Counting the bound states of the well e^(−r) + 4r²e^(−2r)

In the continuum in three dimensions, H = −∇² + V(r) (ħ = 1, mass ½), with V(r) = −40(e^(−r) + 4r²e^(−2r)). For E = 0, −10 and −20, limit the number N(ℓ) of levels below E with angular momentum ℓ, and the total Σ(2ℓ + 1)N(ℓ).

Limits and their constants are rounded outwards to the digits shown (lower ones down, upper ones up), before being turned into whole counts. The tables' limits and the percentages come from the printed numbers.

In t = ln r, N(ℓ) counts the levels of −d²/dt² − q below −λ², where λ = ℓ + ½ and q = r²(E − V). At E = 0, q = 40r²e^(−r) + 160r⁴e^(−2r), which peaks at r ≈ 2.0. As q ≤ 68.55 ≤ 8.5², only ℓ ≤ 7 can count (Hardy). Each nodal interval needs its own share of ∫q₊^p dt, where q₊ = max(q, 0) (Bargmann for p = 1, otherwise Glaser–Martin–Grosse–Thirring):
∫q₊ dt = 100, times 1/2, gives N ≤ 50.00/λ
∫q₊² dt = 4544825/972 ≈ 4675.7, times 3/16, gives N ≤ 876.8/λ³
∫q₊⁴ dt ≈ 1.5287×10⁷, times 945/8192, gives N ≤ 1764000/λ⁷
Solvable wells in t, with y ∝ r^b, give both limits. Pöschl and Teller's c + Ay/(1 + y)² has ⌈(√(A + b²/4) − 2√(λ² − c))/b − ½⌉ levels. A negative count means none. Interval arithmetic proves:
(a) Aimed at ℓ = 5, y = (r/1.9)² allows q ≥ −34.66 + 400y/(1 + y)², so N ≥ ⌈9.512 − √(λ² + 34.66)⌉.
(b) Aimed at ℓ = 0, y = (r/1.7)^(5/2) allows q ≥ −4.95 + 248y/(1 + y)², so N ≥ ⌈5.819 − 4√(λ² + 4.95)/5⌉.
(c) Aimed at ℓ = 5, y = (r/1.9)³ allows q ≤ 8.28 + 260y/(1 + y)², so N ≤ ⌈4.899 − 2√(λ² − 8.28)/3⌉ for λ² > 8.28.
(d) Aimed at ℓ = 0, y = (r/1.7)^(5/2) allows q ≤ 0.11 + 324y/(1 + y)², so N ≤ ⌈6.718 − 4√(λ² − 0.11)/5⌉.
The table has the three integral limits that depend on λ, which are to be rounded down, and the lettered ones, which are to be rounded up. Then come the range that all the limits prove, and the true N from a validated node count.
ℓ | p=1 | p=2 | p=4 | (a) | (b) | (c) | (d) | proved | N
0 | 100 | 7020 | 226000000 | 3.60 | 3.99 | none | 6.42 | 4–7 | 6
1 | 33.4 | 260 | 104000 | 3.43 | 3.67 | none | 5.55 | 4–6 | 5
2 | 20.0 | 56.2 | 2900 | 3.11 | 3.14 | none | 4.74 | 4–5 | 4
3 | 14.3 | 20.5 | 275 | 2.66 | 2.50 | 3.58 | 3.94 | 3–4 | 4
4 | 11.2 | 9.63 | 47.3 | 2.10 | 1.80 | 2.60 | 3.13 | 3 | 3
5 | 9.10 | 5.28 | 11.6 | 1.45 | 1.07 | 1.78 | 2.33 | 2 | 2
6 | 7.70 | 3.20 | 3.60 | 0.74 | 0.32 | 1.02 | 1.53 | 1–2 | 1
7 | 6.67 | 2.08 | 1.33 | −0.03 | −0.44 | 0.29 | 0.73 | 0–1 | 1
The total, 146, is bracketed by 4 + 12 + 20 + 21 + 27 + 22 + 13 = 119 and 7 + 18 + 25 + 28 + 27 + 22 + 26 + 15 = 168. For ℓ ≤ 7, Bargmann alone allows 776, and all the integrals 587. Numerically, as λ rises from ½, N drops at λ ≈ 0.62929, 2.10817, 3.55609, 4.95978, 6.32185 and 7.64787. These have Σλ ≈ 25.22305 and Σλ³ ≈ 876.5769, which are 50% and 99.97% of their Lieb–Thirring limits, 50.00 and 876.8.

At E = −10, q = 10r²(−1 + 4e^(−r) + 16r²e^(−2r)), which peaks at r ≈ 1.5 and vanishes at 2.50. As q ≤ 37.99 ≤ 6.5², only ℓ ≤ 5 can count. The integrals are about 41.357, 1083.2 and 1098400, so N ≤ 20.68/λ, 203.1/λ³ and 126800/λ⁷.
Morse's c + A(2y − y²) has ⌈(√A − √(λ² − c))/|b| − ½⌉ levels.
(a) Aimed at ℓ = 4, y = r/1.5 allows q ≥ −52.78 + 89(2y − y²), so N ≥ ⌈8.933 − √(λ² + 52.78)⌉.
(b) Aimed at ℓ = 0, y = (r/1.6)² allows q ≥ −0.09 + 37(2y − y²), so N ≥ ⌈2.541 − √(λ² + 0.09)/2⌉.
(c) Aimed at ℓ = 4, y = (r/1.5)⁴ allows q ≤ 11.54 + 108y/(1 + y)², so N ≤ ⌈2.146 − √(λ² − 11.54)/2⌉ for λ² > 11.54.
(d) Aimed at ℓ = 0, y = (r/1.2)³ allows q ≤ 0.22 + 204y/(1 + y)², so N ≤ ⌈4.288 − 2√(λ² − 0.22)/3⌉.
ℓ | p=1 | p=2 | p=4 | (a) | (b) | (c) | (d) | proved | N
0 | 41.4 | 1630 | 16300000 | 1.65 | 2.24 | none | 4.18 | 3–5 | 3
1 | 13.8 | 60.2 | 7430 | 1.51 | 1.77 | none | 3.34 | 2–4 | 3
2 | 8.28 | 12.999 | 208 | 1.24 | 1.28 | none | 2.66 | 2–3 | 2
3 | 5.91 | 4.74 | 19.8 | 0.86 | 0.78 | 1.73 | 1.98 | 1–2 | 2
4 | 4.60 | 2.23 | 3.40 | 0.38 | 0.28 | 0.68 | 1.31 | 1 | 1
5 | 3.76 | 1.23 | 0.84 | −0.18 | −0.22 | −0.01 | 0.64 | 0 | 0
The total, 45, is bracketed by 3 + 6 + 10 + 7 + 9 = 35 and 5 + 12 + 15 + 14 + 9 = 55.

At E = −20, q = 20r²(−1 + 2e^(−r) + 8r²e^(−2r)), which peaks at r ≈ 1.2 and vanishes at 1.84. As q ≤ 18.73 ≤ 4.5², only ℓ ≤ 3 can count. The integrals are about 18.2022, 231.45 and 56598, so N ≤ 9.102/λ, 43.40/λ³ and 6529/λ⁷.
(a) Aimed at ℓ = 2, y = (r/1.2)^(3/2) allows q ≥ −8.68 + 26(2y − y²), so N ≥ ⌈2.899 − 2√(λ² + 8.68)/3⌉.
(b) Aimed at ℓ = 0, y = (r/1.3)² allows q ≥ −0.1 + 16(2y − y²), so N ≥ ⌈1.500 − √(λ² + 0.1)/2⌉.
(c) Aimed at ℓ = 2, y = (r/1.1)⁴ allows q ≤ 1.67 + 80y/(1 + y)², so N ≤ ⌈1.792 − √(λ² − 1.67)/2⌉ for λ² > 1.67.
(d) Aimed at ℓ = 0, y = (r/1.1)³ allows q ≤ 0.21 + 80y/(1 + y)², so N ≤ ⌈2.524 − 2√(λ² − 0.21)/3⌉.
ℓ | p=1 | p=2 | p=4 | (a) | (b) | (c) | (d) | proved | N
0 | 18.3 | 348 | 836000 | 0.90 | 1.20 | none | 2.40 | 2–3 | 2
1 | 6.07 | 12.9 | 383 | 0.69 | 0.73 | 1.42 | 1.58 | 1–2 | 1
2 | 3.65 | 2.78 | 10.7 | 0.32 | 0.24 | 0.73 | 0.89 | 1 | 1
3 | 2.61 | 1.02 | 1.02 | −0.16 | −0.26 | 0.17 | 0.22 | 0–1 | 0
The total, 10, is bracketed by 2 + 3 + 5 = 10 and 3 + 6 + 5 + 7 = 21.